Choosing among the T1 and T2′ conditions

Example 1: azete, in the valence orbitals of 6-31G

Azete (C₃H₃N, SMILES C1=CN=C1, with its heavy atoms numbered from the left). Its nuclei are fixed at these points, in Å:
C1 −0.756 0.672 0
C2 0.565 0.802 0
N 0.781 −0.717 0
C4 −0.488 −0.833 0
H5 −1.609 1.322 0
H6 1.31 1.572 0
H7 −1.087 −1.726 0
We keep 20 electrons in 19 localized RHF/6-31G valence orbitals, freeze 8 core electrons and leave out everything beyond the span of the intrinsic atomic orbitals (built on a minimal ANO-RCC basis). Filled in Hartree–Fock: 1 = σ(C1–C2), 2 = π(C1–C2), 3 = σ(C1–C4), 4 = σ(C1–H5), 5 = σ(C2–N), 6 = σ(C2–H6), 7 = sp(N), 8 = σ(N–C4), 9 = π(N–C4), 10 = σ(C4–H7). Empty: 11 = σ*(C1–C2), 12 = π*(C1–C2), 13 = σ*(C1–C4), 14 = σ*(C1–H5), 15 = σ*(C2–N), 16 = σ*(C2–H6), 17 = σ*(N–C4), 18 = π*(N–C4), 19 = σ*(C4–H7).

H is the Hamiltonian in these orbitals, defined by its integrals rounded to doubles, and E₀ is its lowest singlet energy, in this finite basis and not the continuum. Energies are in millihartree, measured from the Hartree–Fock energy, rounded to −169.54789 hartree. Hartree–Fock means the solution that our iterations reach, which need not be the lowest. Bounds are proved, rounding errors included, and other numbers are only computed. The bounds are rounded outwards, and the windows between them come from the printed numbers. A solve can stop short of its optimum, usually by under 0.1 millihartree, so two solves of the same program can differ slightly.

A lower bound L comes from a semidefinite program that writes H − L as a sum of squares, plus terms that vanish at this electron number and spin. The P, Q and G conditions supply the squares O†O in which O is a sum of terms a_p a_q (P), of terms a†_p a†_q (Q), or of terms a†_p a_q and a constant (G). The T2′ condition supplies (C + u)†(C + u) + (C + v)(C + v)†, whose three-body parts cancel. Here C is a sum of cubic terms a†_p a_q a_r, and u and v are sums of single annihilators. The T1 condition supplies C†C + CC† with C a sum of terms a_p a_q a_r. For a singlet, T1 and T2′ each split by the spin of C, into a doublet and a quartet part. The quartet part of T2′ has no u or v, so it is plain T2. The dual program minimizes the energy over one- and two-electron density matrices that give the vanishing terms a zero mean and no allowed square a negative one. No real state need have these relaxed density matrices. A square's mean is a quadratic form in its coefficients, so each condition says that this form's matrix has no negative eigenvalue. To write it, we normal-order the terms with respect to Hartree–Fock, and count distinct products of spin-orbital operators as orthonormal.

An upper bound comes from a trial state, for which we try two or more choices of orbitals and starting point, suggested by a rough solve with the whole T2′ doublet, and keep the most promising. Apart from the bound, we compute the state's second-order perturbation correction, from a random sample of its terms if there are too many to sum.

A selected-CI trial state of about 500,000 determinants in localized orbitals gives E₀ ≤ −285.4, and second-order perturbation theory would lower its energy by 0.82. P and G alone give E₀ ≥ −425.7, so the window between the bounds is 140.3 wide.

P, Q, G and the whole T2′ doublet give E₀ ≥ −289.9, a window of 4.5. All of T1 and the T2 quartet add less than 0.1 to that.

In full, the cubic conditions have 2280 rows (T1 doublet), 969 rows (T1 quartet), 6859 rows (T2′ doublet) and 3249 rows (T2 quartet), one for each independent cubic term. We now start again without them, and add only some at a time, chosen by where their three orbital indices lie. Each round tries several additions, and keeps the one that gains most per new row. We stop after nine rounds, or sooner if we have fewer than four additions to try, or if what is left to gain is under 3% of the rise from our first bound to the whole T2′ doublet's. The sets of orbitals are these.
set | what it holds | orbitals
occupied | the filled orbitals | 1–10
empty | the empty orbitals | 11–19
π | the π bonds and antibonds | 2, 9, 12, 18

Before trying a change, we find the lowest and the fifth-lowest eigenvalue of the enlarged matrix at the present relaxed density matrices, in thousandths. A negative eigenvalue is a violation, and any above −0.05 is shown as 0.

For each cubic condition we consider all its rows, those with a repeated index, and those with at least one, two or three indices in each set. A round's candidates are the ones that would add at least 20 rows and at least 25% to our cubic rows, with only one of each size for each condition. If there are more than nine, we make a quick estimate of the lowest eigenvalue with each, and try the six with the lowest ratio of that to √(new rows), and three others at random. We also try Q in every round until we add it.

Round 1. We try Q and 9 of the 42 candidates.
addition | new rows | lowest eigenvalue | fifth
(a) Q, in full | 361 | −116.3 | −18.7
(b) T1 doublet, all three indices in the empty set | 240 | 0 | 0
(c) T1 doublet, all three indices in the π set | 20 | −17.0 | 0
(d) T1 doublet, at least one index in the π set | 1160 | −94.8 | −25.8
(e) T1 doublet, a repeated index | 342 | −91.1 | −85.3
(f) T2′ doublet, at least one index in the empty set | 5859 | −58.4 | −54.3
(g) T2′ doublet, all three indices in the π set | 64 | −20.0 | −7.4
(h) T2′ doublet, at least two indices in the π set | 784 | −87.1 | −44.0
(i) T2′ doublet, a repeated index | 1045 | −116.9 | −98.0
(j) T2 quartet, at least two indices in the π set | 354 | −53.5 | −20.6
Gains (here and below, from the unrounded bounds), largest first: (f) 127, (i) 49.8, (a) 35.6, (d) 35.1, (h) 25.6, (e) 17.4, (j) 8.6, (g) 1.4, (c) 0.43, (b) 0.00.
We add (a), which gives E₀ ≥ −390.1, a window of 104.7.

Round 2, with 361 rows of Q. We try 9 of the 42 candidates.
addition | new rows | lowest eigenvalue | fifth
(a) T1 doublet, all three indices in the π set | 20 | −6.8 | 0
(b) T1 quartet, at least one index in the empty set | 849 | −10.6 | −7.4
(c) T1 quartet, at least two indices in the π set | 94 | −7.4 | −5.8
(d) T2′ doublet, at least two indices in the empty set | 3159 | −39.3 | −26.0
(e) T2′ doublet, all three indices in the π set | 64 | −5.7 | −1.3
(f) T2′ doublet, at least one index in the π set | 3484 | −48.3 | −23.0
(g) T2′ doublet, in full | 6859 | −49.3 | −39.0
(h) T2 quartet, all three indices in the π set | 24 | −7.6 | 0
(i) T2 quartet, a repeated index | 342 | −6.8 | −2.1
Gains, largest first: (g) 100, (d) 63.8, (f) 46.3, (b) 14.4, (i) 2.0, (c) 1.1, (h) 0.38, (e) 0.34, (a) 0.07.
We add (d), which gives E₀ ≥ −326.3, a window of 40.9.

Round 3, with 361 rows of Q and 3159 rows of T2′ doublet. We try 9 of the 19 candidates.
addition | new rows | lowest eigenvalue | fifth
(a) T1 doublet, at least two indices in the occupied set | 1230 | −2.8 | −1.3
(b) T1 doublet, at least one index in the π set | 1160 | −7.8 | −5.3
(c) T1 doublet, in full | 2280 | −7.8 | −5.3
(d) T1 quartet, in full | 969 | −4.6 | −2.7
(e) T2′ doublet, all three indices in the occupied set | 1000 | −10.2 | −5.2
(f) T2′ doublet, in full | 3700 | −21.9 | −13.5
(g) T2′ doublet, at least one index in the empty set | 2700 | −17.8 | −10.0
(h) T2′ doublet, at least one index in the π set | 1844 | −21.9 | −9.6
(i) T2 quartet, at least one index in the π set | 1674 | −4.8 | −3.2
Gains, largest first: (f) 36.4, (g) 33.5, (h) 16.5, (e) 9.7, (c) 8.2, (b) 3.3, (i) 2.5, (d) 2.0, (a) 1.2.
We add (g), which gives E₀ ≥ −292.8, a window of 7.4.

Example 2: acrylonitrile with the three bonds at C1 in one plane, in the valence orbitals of 6-31G

The definitions and methods carry over from above, with every symbol now referring to this example.

Acrylonitrile (C₃H₃N, SMILES C=CC#N, with its heavy atoms numbered from the left), with the three bonds at C1 in one plane. Its nuclei are fixed at these points, in Å:
C1 −0.158 −0.358 1.578
C2 −0.028 0.505 0.577
C3 0.073 0.096 −0.769
N 0.157 −0.227 −1.866
H5 −0.191 −1.421 1.405
H6 −0.234 −0.028 2.6
H7 0.007 1.576 0.736
We keep 20 electrons in 19 localized RHF/6-31G valence orbitals, freeze 8 core electrons and leave out everything beyond the span of the intrinsic atomic orbitals (built on a minimal ANO-RCC basis). Filled in Hartree–Fock: 1 = σ(C1–C2), 2 = π(C1–C2), 3 = σ(C1–H5), 4 = σ(C1–H6), 5 = σ(C2–C3), 6 = σ(C2–H7), 7 = σ(C3–N), 8 = π(C3–N), 9 = π′(C3–N), 10 = sp(N). Empty: 11 = σ*(C1–C2), 12 = π*(C1–C2), 13 = σ*(C1–H5), 14 = σ*(C1–H6), 15 = σ*(C2–C3), 16 = σ*(C2–H7), 17 = σ*(C3–N), 18 = π*(C3–N), 19 = π*′(C3–N).

Energies are in millihartree, measured from the Hartree–Fock energy, rounded to −169.69334 hartree.

A selected-CI trial state of about 1 million determinants in localized orbitals gives E₀ ≤ −279.9, and second-order perturbation theory would lower its energy by 0.29. P and G alone give E₀ ≥ −391.9, so the window between the bounds is 112.0 wide.

P, Q, G and the whole T2′ doublet give E₀ ≥ −283.2, a window of 3.3. All of T1 and the T2 quartet add less than 0.1 to that.

In full, the cubic conditions have 2280 rows (T1 doublet), 969 rows (T1 quartet), 6859 rows (T2′ doublet) and 3249 rows (T2 quartet), one for each independent cubic term. The sets of orbitals are these.
set | what it holds | orbitals
occupied | the filled orbitals | 1–10
C1 | the orbitals that involve C1 | 1–4, 11–14
π | the π bonds and antibonds | 2, 8, 9, 12, 18, 19

Round 1. We try Q and 9 of the 43 candidates.
addition | new rows | lowest eigenvalue | fifth
(a) Q, in full | 361 | −75.5 | −13.2
(b) T1 doublet, all three indices in the occupied set | 330 | 0 | 0
(c) T1 doublet, all three indices in the C1 set | 168 | −33.4 | −9.2
(d) T1 doublet, all three indices in the π set | 70 | −26.0 | −6.3
(e) T1 doublet, a repeated index | 342 | −62.1 | −58.4
(f) T2′ doublet, all three indices in the C1 set | 512 | −53.5 | −18.4
(g) T2′ doublet, all three indices in the π set | 216 | −37.5 | −24.3
(h) T2′ doublet, a repeated index | 1045 | −91.8 | −63.1
(i) T2 quartet, all three indices in the occupied set | 450 | −14.4 | −9.4
(j) T2 quartet, at least one index in the occupied set | 2925 | −38.4 | −22.2
Gains (here and below, from the unrounded bounds), largest first: (j) 51.3, (h) 40.6, (a) 30.6, (f) 16.7, (e) 15.4, (c) 10.3, (g) 5.9, (d) 2.6, (i) 1.7, (b) 0.00.
We add (a), which gives E₀ ≥ −361.3, a window of 81.4.

Round 2, with 361 rows of Q. We try 9 of the 43 candidates.
addition | new rows | lowest eigenvalue | fifth
(a) T1 doublet, at least one index in the occupied set | 2040 | −13.0 | −11.4
(b) T1 doublet, all three indices in the C1 set | 168 | −8.2 | −6.8
(c) T1 doublet, all three indices in the π set | 70 | −5.8 | −1.8
(d) T1 quartet, at least two indices in the occupied set | 525 | −5.3 | −4.1
(e) T2′ doublet, all three indices in the C1 set | 512 | −17.1 | −12.6
(f) T2′ doublet, all three indices in the π set | 216 | −9.2 | −6.5
(g) T2′ doublet, at least two indices in the π set | 1620 | −19.7 | −15.1
(h) T2′ doublet, at least one index in the π set | 4662 | −40.4 | −29.5
(i) T2 quartet, all three indices in the π set | 90 | −5.6 | −2.2
Gains, largest first: (h) 46.0, (a) 32.9, (g) 16.5, (e) 13.4, (b) 7.5, (d) 4.0, (f) 1.0, (i) 0.24, (c) 0.19.
We add (b), which gives E₀ ≥ −353.8, a window of 73.9.

Round 3, with 361 rows of Q and 168 rows of T1 doublet. We try 9 of the 41 candidates.
addition | new rows | lowest eigenvalue | fifth
(a) T1 doublet, all three indices in the π set | 68 | −6.5 | −2.6
(b) T1 quartet, all three indices in the occupied set | 120 | 0 | 0
(c) T1 quartet, all three indices in the C1 set | 56 | −0.6 | 0
(d) T2′ doublet, at least two indices in the occupied set | 3700 | −30.7 | −22.7
(e) T2′ doublet, all three indices in the π set | 216 | −9.4 | −6.5
(f) T2′ doublet, at least one index in the π set | 4662 | −40.8 | −30.9
(g) T2′ doublet, in full | 6859 | −40.8 | −35.0
(h) T2 quartet, all three indices in the π set | 90 | −5.8 | −2.7
(i) T2 quartet, at least two indices in the π set | 753 | −9.0 | −7.2
Gains, largest first: (g) 70.6, (d) 51.7, (f) 41.1, (i) 3.2, (e) 0.95, (a) 0.39, (h) 0.21, (c) 0.05, (b) 0.00.
We add (d), which gives E₀ ≥ −302.1, a window of 22.2.

Round 4, with 361 rows of Q, 168 rows of T1 doublet and 3700 rows of T2′ doublet. We try 9 of the 17 candidates.
addition | new rows | lowest eigenvalue | fifth
(a) T1 quartet, in full | 969 | −3.3 | −1.5
(b) T2′ doublet, at least one index in the occupied set | 2430 | −8.7 | −6.0
(c) T2′ doublet, at least two indices in the C1 set | 1264 | −5.1 | −4.3
(d) T2′ doublet, at least one index in the C1 set | 2584 | −8.4 | −5.5
(e) T2′ doublet, at least one index in the π set | 2187 | −11.0 | −6.6
(f) T2′ doublet, in full | 3159 | −11.0 | −8.2
(g) T2 quartet, at least one index in the occupied set | 2925 | −2.0 | −1.3
(h) T2 quartet, at least one index in the C1 set | 2644 | −2.0 | −1.1
(i) T2 quartet, at least one index in the π set | 2235 | −2.4 | −1.6
Gains, largest first: (f) 18.9, (b) 17.3, (d) 11.1, (e) 10.9, (c) 7.7, (g) 2.2, (i) 1.3, (h) 0.95, (a) 0.91.
We add (b), which gives E₀ ≥ −284.8, a window of 4.9.

Example 3: aminoacetonitrile with its N1–C2 bond stretched to 1.95 Å, in the valence orbitals of 6-31G

The definitions and methods carry over from above, with every symbol now referring to this example.

Aminoacetonitrile (C₂H₄N₂, SMILES NCC#N, with its heavy atoms numbered from the left), with its N1–C2 bond stretched from 1.46 to 1.95 Å. Its nuclei are fixed at these points, in Å:
N1 −0.677 1.759 0
C2 0.753 0.433 0
C3 0.26 −0.933 0
N4 −0.223 −1.97 0
H5 −1.265 1.652 −0.82
H6 −1.265 1.652 0.82
H7 1.375 0.586 0.889
H8 1.375 0.586 −0.889
We keep 22 electrons in 20 localized RHF/6-31G valence orbitals, freeze 8 core electrons and leave out everything beyond the span of the intrinsic atomic orbitals (built on a minimal ANO-RCC basis). Filled in Hartree–Fock: 1 = sp(N1), 2 = σ(N1–C2), 3 = σ(N1–H5), 4 = σ(N1–H6), 5 = σ(C2–C3), 6 = σ(C2–H7), 7 = σ(C2–H8), 8 = σ(C3–N4), 9 = π(C3–N4), 10 = πz(C3–N4), 11 = sp(N4). Empty: 12 = σ*(N1–C2), 13 = σ*(N1–H5), 14 = σ*(N1–H6), 15 = σ*(C2–C3), 16 = σ*(C2–H7), 17 = σ*(C2–H8), 18 = σ*(C3–N4), 19 = π*(C3–N4), 20 = πz*(C3–N4).

Energies are in millihartree, measured from the Hartree–Fock energy, rounded to −186.78108 hartree.

A selected-CI trial state of about 1 million determinants in localized orbitals gives E₀ ≤ −290.6, and second-order perturbation theory would lower its energy by 0.40. P, Q and G give E₀ ≥ −366.4, so the window between the bounds is 75.8 wide.

P, Q, G and the whole T2′ doublet give E₀ ≥ −293.9, a window of 3.3. All of T1 and the T2 quartet add less than 0.1 to that.

In full, the cubic conditions have 2660 rows (T1 doublet), 1140 rows (T1 quartet), 8000 rows (T2′ doublet) and 3800 rows (T2 quartet), one for each independent cubic term. The sets of orbitals are these.
set | what it holds | orbitals
occupied | the filled orbitals | 1–11
C3 | the orbitals that involve C3 | 5, 8–10, 15, 18–20
empty | the empty orbitals | 12–20
correlated | the orbitals whose occupation changes most in the trial state | 2, 12

Round 1. We try 9 of the 50 candidates.
addition | new rows | lowest eigenvalue | fifth
(a) T1 doublet, all three indices in the C3 set | 168 | −6.3 | −4.4
(b) T1 doublet, at least one index in the correlated set | 722 | −10.2 | −8.3
(c) T2′ doublet, at least two indices in the occupied set | 4598 | −33.8 | −23.2
(d) T2′ doublet, at least one index in the occupied set | 7271 | −42.0 | −34.2
(e) T2′ doublet, all three indices in the C3 set | 512 | −12.0 | −9.9
(f) T2′ doublet, at least two indices in the C3 set | 2816 | −21.9 | −17.0
(g) T2′ doublet, at least two indices in the empty set | 3402 | −33.2 | −22.0
(h) T2′ doublet, at least one index in the empty set | 6669 | −42.4 | −35.1
(i) T2′ doublet, at least one index in the correlated set | 2168 | −26.6 | −15.2
Gains (here and below, from the unrounded bounds), largest first: (d) 71.0, (h) 70.6, (c) 52.7, (g) 47.7, (f) 25.6, (i) 14.1, (e) 8.7, (b) 4.8, (a) 2.8.
We add (e), which gives E₀ ≥ −357.7, a window of 67.1.

Round 2, with 512 rows of T2′ doublet. We try 9 of the 45 candidates.
addition | new rows | lowest eigenvalue | fifth
(a) T1 doublet, a repeated index | 380 | −4.3 | −1.9
(b) T2′ doublet, all three indices in the occupied set | 1267 | −19.1 | −9.2
(c) T2′ doublet, all three indices in the empty set | 665 | −17.8 | −7.1
(d) T2′ doublet, at least two indices in the empty set | 3146 | −32.6 | −23.9
(e) T2′ doublet, at least one index in the empty set | 6221 | −41.5 | −33.5
(f) T2′ doublet, at least two indices in the correlated set | 224 | −9.3 | −4.7
(g) T2′ doublet, at least one index in the correlated set | 2168 | −28.8 | −18.1
(h) T2′ doublet, a repeated index | 984 | −20.9 | −16.0
(i) T2 quartet, at least two indices in the occupied set | 2189 | −10.8 | −9.0
Gains, largest first: (e) 62.4, (d) 43.8, (g) 24.0, (h) 20.7, (i) 14.6, (b) 8.0, (f) 3.4, (c) 3.1, (a) 1.1.
We add (h), which gives E₀ ≥ −337.0, a window of 46.4.

Round 3, with 1496 rows of T2′ doublet. We try 9 of the 37 candidates.
addition | new rows | lowest eigenvalue | fifth
(a) T1 doublet, in full | 2660 | −7.3 | −6.6
(b) T1 quartet, at least one index in the occupied set | 1056 | −3.6 | −2.7
(c) T2′ doublet, at least two indices in the occupied set | 3792 | −21.5 | −13.1
(d) T2′ doublet, at least one index in the occupied set | 6024 | −24.9 | −17.6
(e) T2′ doublet, at least two indices in the empty set | 2712 | −22.3 | −11.7
(f) T2′ doublet, at least one index in the empty set | 5538 | −24.4 | −17.8
(g) T2′ doublet, at least one index in the correlated set | 1944 | −16.1 | −12.1
(h) T2′ doublet, in full | 6504 | −25.3 | −18.4
(i) T2 quartet, at least two indices in the occupied set | 2189 | −6.6 | −4.3
Gains, largest first: (h) 43.1, (d) 42.8, (f) 42.7, (c) 33.9, (e) 32.3, (g) 25.3, (a) 14.8, (i) 6.8, (b) 2.7.
We add (g), which gives E₀ ≥ −311.7, a window of 21.1.

Round 4, with 3440 rows of T2′ doublet. We try 9 of the 26 candidates.
addition | new rows | lowest eigenvalue | fifth
(a) T1 doublet, at least one index in the occupied set | 2420 | −2.5 | −2.0
(b) T1 doublet, at least one index in the C3 set | 2088 | −2.2 | −1.5
(c) T1 quartet, at least one index in the occupied set | 1056 | −0.9 | −0.5
(d) T2′ doublet, at least two indices in the occupied set | 2712 | −7.5 | −5.2
(e) T2′ doublet, at least one index in the occupied set | 4248 | −8.2 | −6.7
(f) T2′ doublet, at least two indices in the C3 set | 1680 | −5.4 | −3.9
(g) T2′ doublet, at least two indices in the empty set | 1848 | −6.4 | −4.4
(h) T2′ doublet, at least one index in the empty set | 3864 | −8.4 | −6.7
(i) T2′ doublet, in full | 4560 | −8.7 | −7.1
Gains, largest first: (i) 17.9, (e) 17.8, (h) 17.7, (d) 13.8, (g) 11.7, (f) 9.3, (a) 2.0, (b) 1.2, (c) 0.13.
We add (g), which gives E₀ ≥ −300.0, a window of 9.4.

Round 5, with 5288 rows of T2′ doublet. We try 9 of the 15 candidates.
addition | new rows | lowest eigenvalue | fifth
(a) T1 doublet, at least one index in the occupied set | 2420 | −0.9 | −0.2
(b) T1 doublet, at least one index in the C3 set | 2088 | −0.5 | −0.1
(c) T1 doublet, in full | 2660 | −1.0 | −0.3
(d) T2′ doublet, in full | 2712 | −2.9 | −2.1
(e) T2′ doublet, at least one index in the C3 set | 2232 | −2.7 | −1.9
(f) T2′ doublet, at least one index in the empty set | 2016 | −2.2 | −1.9
(g) T2 quartet, at least two indices in the C3 set | 1328 | 0 | 0
(h) T2 quartet, at least one index in the empty set | 3195 | −0.2 | 0
(i) T2 quartet, in full | 3800 | −0.2 | 0
Gains, largest first: (d) 6.1, (f) 5.9, (e) 4.3, (c) 0.34, (a) 0.03, (b) 0.01, (g) 0.00, (h) 0.00, (i) 0.00.
We add (f), which gives E₀ ≥ −294.1, a window of 3.5.

Example 4: the molecule C₂H₆N₂ (SMILES C=CNN), in the valence orbitals of 6-31G

The definitions and methods carry over from above, with every symbol now referring to this example.

The molecule C₂H₆N₂ (SMILES C=CNN, with its heavy atoms numbered from the left). Its nuclei are fixed at these points, in Å:
C1 0.002 −0.545 −1.467
C2 −0.015 0.569 −0.742
N3 0.111 0.646 0.632
N4 −0.044 −0.499 1.438
H5 −0.038 −0.504 −2.538
H6 0.07 −1.527 −1.029
H7 −0.072 1.54 −1.213
H8 −0.303 1.459 1.068
H9 −0.842 −1.06 1.128
H10 0.791 −1.074 1.346
We keep 24 electrons in 22 localized RHF/6-31G valence orbitals, freeze 8 core electrons and leave out everything beyond the span of the intrinsic atomic orbitals (built on a minimal ANO-RCC basis). Filled in Hartree–Fock: 1 = σ(C1–C2), 2 = π(C1–C2), 3 = σ(C1–H5), 4 = σ(C1–H6), 5 = σ(C2–N3), 6 = σ(C2–H7), 7 = sp(N3), 8 = σ(N3–N4), 9 = σ(N3–H8), 10 = sp(N4), 11 = σ(N4–H9), 12 = σ(N4–H10). Empty: 13 = σ*(C1–C2), 14 = π*(C1–C2), 15 = σ*(C1–H5), 16 = σ*(C1–H6), 17 = σ*(C2–N3), 18 = σ*(C2–H7), 19 = σ*(N3–N4), 20 = σ*(N3–H8), 21 = σ*(N4–H9), 22 = σ*(N4–H10).

Energies are in millihartree, measured from the Hartree–Fock energy, rounded to −187.97426 hartree.

A selected-CI trial state of about 1 million determinants in localized orbitals gives E₀ ≤ −258.5, and second-order perturbation theory would lower its energy by 0.74. P, Q and G give E₀ ≥ −347.3, so the window between the bounds is 88.8 wide.

P, Q, G and the whole T2′ doublet give E₀ ≥ −261.6, a window of 3.1. All of T1 and the T2 quartet add less than 0.1 to that.

In full, the cubic conditions have 3542 rows (T1 doublet), 1540 rows (T1 quartet), 10648 rows (T2′ doublet) and 5082 rows (T2 quartet), one for each independent cubic term. The sets of orbitals are these.
set | what it holds | orbitals
occupied | the filled orbitals | 1–12
π | the π bonds and antibonds | 2, 14
C1 | the orbitals that involve C1 | 1–4, 13–16
correlated | the orbitals whose occupation changes most in the trial state | 2, 14, 19

Round 1. We try 9 of the 48 candidates.
addition | new rows | lowest eigenvalue | fifth
(a) T1 doublet, all three indices in the C1 set | 168 | −7.9 | −6.5
(b) T1 quartet, all three indices in the C1 set | 56 | −4.0 | −1.6
(c) T2′ doublet, at least two indices in the π set | 248 | −8.2 | −3.5
(d) T2′ doublet, at least one index in the π set | 2648 | −30.2 | −14.6
(e) T2′ doublet, all three indices in the C1 set | 512 | −15.7 | −11.8
(f) T2′ doublet, at least one index in the correlated set | 3789 | −31.8 | −17.6
(g) T2′ doublet, in full | 10648 | −42.0 | −36.7
(h) T2 quartet, at least two indices in the π set | 102 | −2.5 | 0
(i) T2 quartet, at least one index in the C1 set | 3808 | −11.5 | −9.4
Gains (here and below, from the unrounded bounds), largest first: (g) 85.7, (f) 29.5, (i) 22.7, (d) 18.4, (e) 12.7, (a) 6.9, (b) 1.4, (c) 1.0, (h) 0.03.
We add (a), which gives E₀ ≥ −340.4, a window of 81.9.

Round 2, with 168 rows of T1 doublet. We try 9 of the 45 candidates.
addition | new rows | lowest eigenvalue | fifth
(a) T1 doublet, at least two indices in the π set | 56 | −2.4 | −0.9
(b) T1 doublet, at least one index in the π set | 784 | −10.5 | −6.7
(c) T1 doublet, at least two indices in the correlated set | 153 | −3.0 | −1.5
(d) T1 quartet, at least two indices in the occupied set | 880 | −4.5 | −3.5
(e) T2′ doublet, at least two indices in the occupied set | 6048 | −33.0 | −24.5
(f) T2′ doublet, at least one index in the π set | 2648 | −28.1 | −14.1
(g) T2′ doublet, at least one index in the correlated set | 3789 | −29.9 | −16.3
(h) T2′ doublet, a repeated index | 1408 | −14.6 | −12.6
(i) T2′ doublet, in full | 10648 | −41.9 | −36.4
Gains, largest first: (i) 78.8, (e) 59.1, (g) 25.1, (h) 17.7, (f) 13.9, (b) 6.4, (d) 4.5, (c) 0.37, (a) 0.27.
We add (h), which gives E₀ ≥ −322.7, a window of 64.2.

Round 3, with 168 rows of T1 doublet and 1408 rows of T2′ doublet. We try 9 of the 33 candidates.
addition | new rows | lowest eigenvalue | fifth
(a) T1 doublet, at least one index in the occupied set | 3064 | −7.7 | −6.8
(b) T1 doublet, at least one index in the C1 set | 2464 | −6.6 | −5.6
(c) T2′ doublet, all three indices in the occupied set | 1320 | −5.7 | −4.8
(d) T2′ doublet, at least two indices in the occupied set | 5280 | −24.8 | −17.0
(e) T2′ doublet, at least one index in the occupied set | 8520 | −26.6 | −23.7
(f) T2′ doublet, at least one index in the π set | 2400 | −18.0 | −11.4
(g) T2′ doublet, at least two indices in the C1 set | 2688 | −14.2 | −11.4
(h) T2′ doublet, at least one index in the correlated set | 3426 | −19.9 | −14.8
(i) T2′ doublet, in full | 9240 | −28.0 | −24.1
Gains, largest first: (i) 61.2, (e) 60.9, (d) 49.5, (h) 34.5, (g) 22.8, (f) 20.1, (a) 19.0, (b) 9.9, (c) 3.9.
We add (h), which gives E₀ ≥ −288.2, a window of 29.7.

Round 4, with 168 rows of T1 doublet and 4834 rows of T2′ doublet. We try 9 of the 18 candidates.
addition | new rows | lowest eigenvalue | fifth
(a) T1 doublet, at least one index in the C1 set | 2464 | −2.6 | −1.8
(b) T1 quartet, in full | 1540 | −1.5 | −0.8
(c) T2′ doublet, at least two indices in the occupied set | 3630 | −10.4 | −6.2
(d) T2′ doublet, at least one index in the occupied set | 5478 | −10.8 | −7.8
(e) T2′ doublet, at least two indices in the C1 set | 1290 | −5.3 | −4.4
(f) T2′ doublet, at least one index in the C1 set | 4098 | −8.0 | −6.4
(g) T2′ doublet, in full | 5814 | −11.4 | −8.3
(h) T2 quartet, at least two indices in the occupied set | 2892 | −1.9 | −1.3
(i) T2 quartet, at least one index in the occupied set | 4632 | −2.1 | −1.9
Gains, largest first: (g) 26.6, (d) 26.5, (c) 20.5, (f) 14.8, (e) 9.7, (i) 3.7, (a) 2.5, (h) 2.4, (b) 0.52.
We add (e), which gives E₀ ≥ −278.5, a window of 20.0.

Round 5, with 168 rows of T1 doublet and 6124 rows of T2′ doublet. We try 9 of the 13 candidates.
addition | new rows | lowest eigenvalue | fifth
(a) T1 doublet, at least one index in the occupied set | 3064 | −2.3 | −1.5
(b) T1 doublet, at least one index in the C1 set | 2464 | −0.7 | −0.1
(c) T1 doublet, in full | 3374 | −2.4 | −1.6
(d) T2′ doublet, at least two indices in the occupied set | 2904 | −6.9 | −4.3
(e) T2′ doublet, at least one index in the occupied set | 4284 | −7.2 | −5.4
(f) T2′ doublet, at least one index in the C1 set | 2808 | −3.3 | −1.8
(g) T2′ doublet, in full | 4524 | −7.4 | −5.5
(h) T2 quartet, at least one index in the C1 set | 3808 | −0.1 | 0
(i) T2 quartet, in full | 5082 | −1.9 | −1.4
Gains, largest first: (e) 16.9, (g) 16.9, (d) 12.9, (f) 5.0, (c) 2.2, (i) 2.1, (a) 1.9, (b) 0.00, (h) 0.00.
We add (d), which gives E₀ ≥ −265.6, a window of 7.1.

In round 6 we try all 7 candidates, but none gains as much as 0.03, so we stop.